The two lowest ³D levels of C⁴⁺, with all forces screened at κ = 0.2

Two electrons move in continuous space around a fixed nucleus of charge 6. In atomic units,
H = p₁²/2 + p₂²/2 − 6exp(−0.2r₁)/r₁ − 6exp(−0.2r₂)/r₂ + exp(−0.2r₁₂)/r₁₂.
The ³D sector has L = 2, even parity and antisymmetry in the positions of 1 and 2. Its continuum starts at E∞, the screened 1s energy of C⁵⁺. Enclose its lowest levels E₁ ≤ E₂, relative to the binding energies Bₖ = E∞ − Eₖ, taking the bound on E₃ from a homotopy.

Bounds and the final ranges are rounded outwards (lower ends down, upper ends up), but Ritz values along the path to the nearest. Gaps, shortfalls and margins come from the printed numbers, unless stated otherwise.

The start. Dropping exp(−0.2r₁₂)/r₁₂ leaves H(0), two electrons in −6exp(−0.2r)/r. Counting nodes in interval arithmetic gives −16.829362082 ≤ E∞ ≤ −16.829362081. Every other orbital lies above −3.5, and twice that exceeds E∞, so below E∞ one electron stays in 1s. Screening raises a level by between 0 and 1.2:
orbital | Coulomb | screened ≥ | Coulomb + 1.2
3d | −2.0000 | −0.9889 | −0.8000
4d | −1.1250 | −0.2713 | 0.0750
5d | −0.7200 | −0.0382 | 0.4800
There is no 6d level below −0.004.
Adding E∞, the lowest ³D levels of H(0) are at least −17.8183 (1s3d), −17.1007 (1s4d), −16.8676 (1s5d) and −16.8334 (all the rest).

The homotopy. H(t) = H(0) + t exp(−0.2r₁₂)/r₁₂ increases with t, so a lower bound on a level holds for all later t. Each step picks a t at which level j is still under the known bound ρ on level j + 1, and bounds level j by Temple's inequality, Eⱼ ≥ ⟨H⟩ − σ²/(ρ − ⟨H⟩), for a function of 120 terms with variance σ². It starts from H(0)'s level 4, and rounds each bound down:
t | known | ⟨H(t)⟩ | σ² | new
0.76 | E₄ ≥ −16.8334 | −16.83506 | 3.03e-6 | E₃ ≥ −16.8369
So the index falls from 4 to 3, and that level's Ritz value at t = 1 is −16.8294.

The lowest Ritz values along the path, in the homotopy's space of 120 terms:
t | E₁ | E₂ | E₃
0 | −17.8182 | −17.1006 | −16.8675
0.25 | −17.7046 | −17.0568 | −16.8545
0.5 | −17.5979 | −17.0167 | −16.8437
0.75 | −17.4979 | −16.9804 | −16.8354
1 | −17.4048 | −16.9478 | −16.8294

Temple and Lehmann. Take the bound on E₃ as ρ = −16.8369. No level lies between E₂ and ρ, so (H − E₂)(H + 16.8369) ≥ 0. Any ψ with ⟨H⟩ < −16.8369 and variance σ² then gives E₂ ≥ ⟨H⟩ − σ²/(−16.8369 − ⟨H⟩). Temple's bound uses the second Rayleigh–Ritz function, and Lehmann's the function that maximizes the right-hand side, among
ψ = [w₂²P(Ω) + w₁w₂P(Ω − 2) + w₁²P(Ω − 4)] exp(−6r₁ − 1.2r₂) + [w₂²P(Ω − 2) + w₁w₂P(Ω − 3)] exp(−6r₁ − 6r₂) − (1 ↔ 2),
where wⱼ = xⱼ + iyⱼ, and each P(n) is any polynomial of degree n in r₁, r₂, r₁₂ (absent for n < 0). The table gives the Ritz upper bound, that function's variance, the two lower bounds, and the gap from Lehmann to Ritz.
Ω | terms | Ritz | σ² | Temple | Lehmann | gap/B₂ | seconds
1 | 4 | −16.932 | 0.00755 | −17.012 | −17.011 | 0.67 | 0.07
2 | 12 | −16.941 | 0.01009 | −17.038 | −16.985 | 0.37 | 0.3
3 | 28 | −16.9471 | 0.00184 | −16.964 | −16.9536 | 0.055 | 0.5
4 | 57 | −16.94769 | 5.96e-4 | −16.9531 | −16.9489 | 0.010 | 1
5 | 103 | −16.94780 | 9.34e-5 | −16.94865 | −16.94794 | 0.0012 | 3
6 | 171 | −16.9478169 | 1.48e-5 | −16.94796 | −16.947830 | 1.1e-4 | 5
Interval arithmetic certifies −16.947830 ≤ E₂ ≤ −16.9478169, and the upper bound gives the scale B₂ ≈ 0.1185.

A certificate of 9 terms:
ψ = (1 − 0.47r₂ + 0.022r₁₂ + 0.059r₂² − 0.0056r₁₂² − 0.011r₂³ − 0.000057r₁r₁₂² + 0.00043r₁₂³) w₂² exp(−6r₁ − 1.2r₂) + (0.49r₁₂) w₂² exp(−6r₁ − 6r₂) − (1 ↔ 2)
has ⟨H⟩ ≈ −16.9467 and σ² ≈ 0.00127. Subtracting 0.00127/0.1098 gives E₂ ≥ −16.959, which is 0.094 B₂ short of the upper bound. Refitting without each term in turn, with unrounded coefficients, multiplies the shortfall by 17, 7.1, 1.5, 1.7, 1.3, 2.5, 1.1, 1.2, 1.4.

Where the slack in E₂ is. By quadrature, each range of the larger distance holds these shares of the Ritz function's probability and variance:
max(r₁, r₂) | probability at Ω = 5 | σ² at Ω = 2 | σ² at Ω = 5
below 0.08 | < 0.1% | 0.1% | 0.8%
0.08 to 0.7 | 0.3% | 47.2% | 69.8%
0.7 to 5 | 43.4% | 43.3% | 21.6%
5 to 10 | 55.0% | 9.0% | 4.3%
above 10 | 1.3% | 0.4% | 3.5%

Level 1. The lower bound on E₂, rounded down, now serves as ρ = −16.948, with
ψ = [w₂²P(Ω) + w₁w₂P(Ω − 2) + w₁²P(Ω − 4)] exp(−6r₁ − 2.2r₂) + [w₂²P(Ω − 2) + w₁w₂P(Ω − 3)] exp(−6r₁ − 6r₂) − (1 ↔ 2).
Ω | terms | Ritz | σ² | Temple | Lehmann | gap/B₁ | seconds
0 | 1 | −17.22 | 0.328 | −18.5 | −18.5 | 2.2 | 0.04
1 | 4 | −17.377 | 0.0667 | −17.54 | −17.455 | 0.14 | 0.06
2 | 12 | −17.4016 | 0.0174 | −17.440 | −17.4090 | 0.013 | 0.2
3 | 28 | −17.40452 | 0.00249 | −17.4100 | −17.40523 | 0.0012 | 0.4
4 | 57 | −17.404780 | 2.82e-4 | −17.40540 | −17.404852 | 1.3e-4 | 1
5 | 103 | −17.4047996 | 2.45e-5 | −17.404854 | −17.4048067 | 1.2e-5 | 3
6 | 171 | −17.40480096 | 2.02e-6 | −17.4048054 | −17.40480167 | 1.2e-6 | 7
At Ω = 2, by the unrounded values, Lehmann gives up about 0.0041 in ⟨H⟩ to cut σ² from 0.0174 to 0.00512. So −17.40480167 ≤ E₁ ≤ −17.40480096, and the upper bound gives the scale B₁ ≈ 0.5754.

A certificate of 8 terms:
ψ = (1 + 0.61r₂ + 0.15r₁₂ − 0.099r₁r₂ + 0.1r₁r₁₂ − 0.056r₁₂² + 0.12r₂³ + 0.0074r₁₂³) w₂² exp(−6r₁ − 2.2r₂) − (1 ↔ 2)
has ⟨H⟩ ≈ −17.40373 and σ² ≈ 0.00144. Subtracting 0.00144/0.45573 gives E₁ ≥ −17.4069, which is 0.0036 B₁ short of the upper bound. Refitted without each term in turn, the shortfall grows by factors of 64, 21, 2.7, 2.2, 2.3, 1.7, 22, 1.4.

What mattered for E₁. With the space at Ω = 5 restricted in one way at a time, the unrounded bounds lie this far from the unrounded Ritz value at Ω = 6, in units of B₁:
restriction | terms | Ritz above | Lehmann below
full space | 103 | 2.3e-6 | 9.8e-6
without exp(−6r₁ − 6r₂) | 80 | 1.6e-5 | 7.7e-5
no r₁₂ in P | 46 | 3.0e-4 | 0.014
even powers of r₁₂ in P | 65 | 2.4e-5 | 0.0031
P linear in r₁₂ | 75 | 5.8e-6 | 4.4e-4
P quadratic in r₁₂ | 91 | 2.4e-6 | 3.5e-5
only the factor w₂² | 76 | 5.9e-6 | 2.1e-4

What the starting level buys:
start at t = 0 | steps in t | E₃ ≥ | margin over E₂'s upper bound, in B₂
E₃ ≥ −16.8676 | none | −16.8676 | 0.68
E₄ ≥ −16.8334 | 0.76 | −16.8369 | 0.94

What follows. One unit of energy is about 27.211 eV, and the approximate values come from the lower ends. The last 2 columns show how far each lower bound falls short of the best upper one, divided by that level's scale.
k | Bₖ | ≈ Bₖ in eV | H(0) | Lehmann
1 | 0.57543887 to 0.57543959 | 15.7 | 0.72 | 1.2e-6
2 | 0.1184548 to 0.1184680 | 3.22 | 1.3 | 1.1e-4
The third ³D level is bound by at most 0.0076.